Ground-state bootstrap of coupled anharmonic modes

On the whole of ℝ³, with ħ = 1, H = 0.5p_x² + p_y² + 0.5p_z² + V and
  V = −x² + 0.25x⁴ − 0.5y² + y⁴ − 0.5z² + 0.1z⁴ + 0.25x²y² + 0.5xy³ + 0.5xyz.
Bound the ground energy E₀ on both sides.

Bounds, including derived ones, are rounded outwards (lower ones down, upper ones up). Widths, growth factors and percentages come from the printed numbers.

The ground state is invariant under (x, y) → (−x, −y). The partial derivatives of V are
  V_x = x³ + 0.5xy² + 0.5y³ + 0.5yz − 2x
  V_y = 0.5x²y + 1.5xy² + 4y³ + 0.5xz − y
  V_z = 0.4z³ + 0.5xy − z
Stationarity, ⟨[H, O]⟩ = 0, gives
  O = xp_x: ⟨p_x²⟩ = ⟨x⁴⟩ + 0.5⟨x²y²⟩ + 0.5⟨xy³⟩ + 0.5⟨xyz⟩ − 2⟨x²⟩
  O = yp_y: ⟨p_y²⟩ = 0.25⟨x²y²⟩ + 0.75⟨xy³⟩ + 2⟨y⁴⟩ + 0.25⟨xyz⟩ − 0.5⟨y²⟩
  O = zp_z: ⟨p_z²⟩ = 0.4⟨z⁴⟩ + 0.5⟨xyz⟩ − ⟨z²⟩
  O = p_z: 0.4⟨z³⟩ + 0.5⟨xy⟩ − ⟨z⟩ = 0
  O = 2xp_y − yp_x: 3⟨x²y²⟩ + 7.5⟨xy³⟩ − 0.5⟨y⁴⟩ + ⟨x²z⟩ − 0.5⟨y²z⟩ = 0
So E₀ = ⟨ε⟩, with ε = 0.75x⁴ + 0.75x²y² + 1.5xy³ + 3y⁴ + 0.3z⁴ + 1.25xyz − 2x² − y² − z².

Every state has ⟨O†O⟩ ≥ 0, and the ground state also has ⟨O†[H, O]⟩ ≥ 0, as O cannot lower its energy. For O = ∂_x + W, with a polynomial W, these are ⟨P⟩ ≥ 0 and ⟨N⟩ ≥ 0, where
  P = xV_x + W² − W_x, N = ½V_xx − 2WV_x + 0.5W_x² + W_y² + 0.5W_z², and likewise in the other variables, with their own ⟨p²⟩ from above as the first term of P.

From below:
  O = ∂_x + 0.4x + 0.1y + 0.2yz: P₁ = x⁴ + 0.5x²y² + 0.5xy³ + 0.04y²z² + 0.66xyz + 0.04y²z − 1.84x² + 0.08xy + 0.01y² − 0.4
  O = ∂_y + 0.1x + 1.1y + 0.2xz: P₂ = 0.25x²y² + 0.04x²z² + 0.75xy³ + 2y⁴ + 0.04x²z + 0.69xyz + 0.01x² + 0.22xy + 0.71y² − 1.1
  O = ∂_z + 0.3 + 0.2z − 0.3x² + 0.2xy + 0.1z²: P₃ = 0.09x⁴ − 0.12x³y + 0.04x²y² − 0.06x²z² + 0.04xyz² + 0.41z⁴ − 0.12x²z + 0.58xyz + 0.04z³ − 0.18x² + 0.12xy − 0.9z² − 0.08z − 0.11
  ε − 0.5P₁ − P₂ − 0.5P₃ = 0.205x⁴ + 0.06x³y + 0.23x²y² − 0.01x²z² + 0.5xy³ − 0.02xyz² + y⁴ − 0.02y²z² + 0.095z⁴ + 0.02x²z − 0.06xyz − 0.02y²z − 0.02z³ − x² − 0.32xy − 1.715y² − 0.55z² + 0.04z + 1.355
This equals −1.6 + vᵀGv, where the positive pivots of G's Gaussian elimination show that it is a sum of squares:
  v = (z², y², xy, x², z, 1), G = [0.095, −0.01, −0.01, −0.005, −0.01, −0.29; −0.01, 1, 0.25, 0.05, −0.01, −0.8575; −0.01, 0.25, 0.13, 0.03, −0.03, −0.16; −0.005, 0.05, 0.03, 0.205, 0.01, −0.5; −0.01, −0.01, −0.03, 0.01, 0.03, 0.02; −0.29, −0.8575, −0.16, −0.5, 0.02, 2.955], pivots ≈ 0.095, 1.0, 0.067, 0.20, 0.015, 0.028
Hence E₀ ≥ −1.6.

From above:
  O = ∂_x + 1.1x: N₄ = −2.2x⁴ − 1.1x²y² − 1.1xy³ − 1.1xyz + 5.9x² + 0.25y² − 0.395
  O = ∂_y + 2.1y: N₅ = −2.1x²y² − 6.3xy³ − 16.8y⁴ − 2.1xyz + 0.25x² + 1.5xy + 10.2y² + 3.91
  O = ∂_z + 0.9z: N₆ = −0.72z⁴ − 0.9xyz + 2.4z² − 0.095
  −ε − 0.35N₄ − 0.23N₅ − 0.42N₆ + 0.01V_z = 0.02x⁴ + 0.118x²y² + 0.334xy³ + 0.864y⁴ + 0.0024z⁴ − 0.004xyz + 0.004z³ − 0.1225x² − 0.34xy − 1.4335y² − 0.008z² − 0.01z − 0.72115
This equals −1.5 + vᵀGv:
  v = (z², y², xy, x², z, 1), G = [0.0024, 0, 0, 0, 0.002, −0.006; 0, 0.864, 0.167, 0.023, 0, −0.71675; 0, 0.167, 0.072, 0, −0.002, −0.17; 0, 0.023, 0, 0.02, 0, −0.06125; 0.002, 0, −0.002, 0, 0.004, −0.005; −0.006, −0.71675, −0.17, −0.06125, −0.005, 0.77885], pivots ≈ 0.0024, 0.86, 0.040, 0.019, 0.0022, 0.032
Hence E₀ ≤ 1.5.

Give weight 1 to x, y and z and weight 2 to each momentum. Both conditions, for all O up to a total weight, and stationarity, for products of two such O, form a semidefinite program in the moments. Its least and greatest ⟨H⟩ bound E₀, and its duals are checked exactly. The width between the bounds is relative to the zero-point energy, E₀ − min V ≈ 3.03.

constraints | free moments | lower | upper | width | seconds
⟨V⟩ with position moments only | 18 | −2.6216 | none | — | 0.02
weight 2, without ⟨O†[H, O]⟩ ≥ 0 | 16 | −1.16 | none | — | 0.04
weight 2 (13 operators) | 24 | −1.16 | 1.33 | 0.82 | 0.05
weight 3 (32 operators) | 68 | 0.29 | 0.83 | 0.18 | 0.3
weight 4 (71 operators) | 135 | 0.4027 | 0.59 | 0.062 | 4
weight 5 (140 operators) | 274 | 0.40601 | 0.427 | 0.0069 | 64

Trial states give E₀ ≤ 0.53 (Hartree product) and E₀ ≤ 0.40613 (24 oscillator states a variable). The bootstrap's upper bound passes the first at weight 5.

With constraints left out at weight 3, each bound's distance from the opposite end of the best interval, [0.40601, 0.40613], grows by the factor in brackets:

restriction | lower | upper
no O above weight 2 mixes three variables | 0.29 (×1.0) | 0.83 (×1.0)
⟨O†O⟩ only without momenta | −2.56 (×26) | 1.29 (×2.1)
⟨O†[H, O]⟩ ≥ 0 only to weight 2, stationarity kept | −1.16 (×13) | 1.33 (×2.2)
⟨O†O⟩ only to weight 2 | −1.16 (×13) | 1.30 (×2.1)
no O of weight 3 acts on y | −0.25 (×5.6) | 1.31 (×2.1)

The same constraints bound other means. The further columns are uncertified.

mean of | certified at weight 3 | a loose optimum at weight 2, without ⟨O†[H, O]⟩ ≥ 0 | Hartree product state
z | [−1.1, 1.4] | 0.076 | 0 within 10⁻⁴
x² | [0.7, 1.9] | 2.13 | 1.06
y² | [0.35, 0.57] | 0.72 | 0.38
z² | [1.0, 2.5] | 3.06 | 1.47
xy | [−0.57, 0.09] | −0.29 | 0 within 10⁻⁴
y²z² | [0.4, 1.5] | 2.21 | 0.56
x²z² | [0.8, 4.8] | 6.54 | 1.56
x⁴ | [1.7, 4.8] | 4.56 | 2.30
p_x² | [0.32, 0.94] | 0.18 | 0.38

The variance of x is at least 0.7, so the dipole sum rule makes its polarizability at least 4 × 0.7² ≥ 1.960. A Gaussian with variances 0.3, 0.35 and 0.42, centred at (−1.1, 0.34, 1.3), gives E₀ ≤ 0.712, above the best upper bound by 10% of the zero-point energy. The harmonic approximation min V + ½Σω, with min V ≈ −2.622 and ω ≈ 1.71, 2.37, 3.61, gives 1.223, which is provably too high.